Ten spin-½ bosons on Haldane's sphere at 2l = 5 with V₀ and V₁ repulsion, total spin 1

N = 10 spin-½ bosons share the 6 orbitals of one Landau level on a sphere, a finite shell with l = 5/2. That is the value 2l = (1/2) N of the bosonic integer Hall ν = 2 state. With n_m the number of pairs of angular momentum 2l − m (spin triplets for even m, singlets otherwise), and Haldane's pseudopotentials V_m as coefficients,
H = n₀ + 0.25 n₁.
Bound the lowest energy E with total spin S = 1.

Bounds are rounded outwards (lower ones down, upper ones up), and the certificate's constant down. Gaps come from the printed numbers.

The 6 numbers n_m ≥ 0 sum to 45, of which S(S + 1)/2 + 3N(N − 2)/8 = 31 are triplets. Spread evenly over the pair states they give 18.34, the mean energy of all 13,860 states with S = S_z = 1. The best S = 1 vector in 3,314 occupation states (0.2 s) gives E ≤ 11.78. Gaps to the upper bound are given as shares of the 6.56 gained below that mean.

Minimizing ⟨H⟩ over mean n_m, under conditions that every state obeys, bounds E from below. The rank-k density multipole has the square G_k = 10 + 2 Σ R_k(m) n_m ≥ 0, where the 6j symbol in R_k(m) = 6(−1)^m{5/2 5/2 5−m; 5/2 5/2 k} makes it a polynomial in x = (5 − m)(6 − m)/17.5 − 1: R₁ = x, R₂ = (105 x² + 6 x − 35)/64. The spin density gives G′_k = 30 + 2 (Σ_triplet − 3 Σ_singlet) R_k n_m ≥ 0.
With G₁ alone, the minimum 6.16 has n₀ = 8/3, n₁ = 14 and n₂ = 85/3, where R₁ ≈ 0.714, 0.143, −0.314 and G₁ = 0.
With G₁ and G₂ alone, the minimum 10.83 has n₀ ≈ 8.69, n₁ = 283/33, n₂ ≈ 22.31 and n₅ = 179/33, where R₂ ≈ 0.357, −0.500, −0.414, 1.000 and G₁ = G₂ = 0.
Each row gives the bound, and the multipole that its minimum violates most (relative to its constant term), both from unrounded n_m.
conditions | E ≥ | gap | worst multipole | time
G_k, k ≤ 1 | 6.16 | 86% | G₂ = −26 | <1 ms
G_k, k ≤ 2 | 10.83 | 14% | all ≥ 0 | <1 ms
all G_k, G′_k | 10.83 | 14% | all ≥ 0 | 1 ms

A rounded certificate for the full linear program subtracts
0.349 G₁ + 0.183 G₂ + 0.038 (triplets − 31)
from H, leaving the constant −4.1420 and pair energies ≥ 0.3320. So E ≥ 45·0.3320 − 4.1420 ≥ 10.79. The best trial state's excess of 0.99 over that sits, by unrounded values, in G₂ (64%), n₃ (20%), G₁ (8%) and n₄ (4%), with the other 4% in smaller terms. The unrounded certificate, which isn't printed, proves the stronger 10.83.

In all, 10.83 ≤ E ≤ 11.78, with the lower bound from the unrounded certificate.

The mean n_m at each optimum, and the structure factor from all the unrounded n_m (uncertified):
m | x | spread evenly | linear program | best trial
0 | 0.71 | 16.24 | 8.69 | 9.28
1 | 0.14 | 8.40 | 8.58 | 9.96
2 | −0.31 | 10.33 | 22.31 | 16.79
3 | −0.66 | 4.67 | 0 | 2.18
4 | −0.89 | 4.43 | 0 | 4.93
5 | −1.00 | 0.93 | 5.42 | 1.87
G_k/10 for k = 1, …, 5, linear program: 0, 0, 1.02, 3.86, 0.41.
Best trial: 0.02, 0.34, 1.08, 2.25, 1.53.

The same conditions, spin by spin:
S | E ≥ | E ≤
0 | 10.79 | 11.44
1 | 10.83 | 11.78
2 | 10.91 | 11.98
3 | 11.02 | 11.93
4 | 11.18 | 12.31
5 | 11.40 | 13.01
No spin is excluded for the ground state. A Zeeman term −B S_z forces S = 5 when B > 1.83.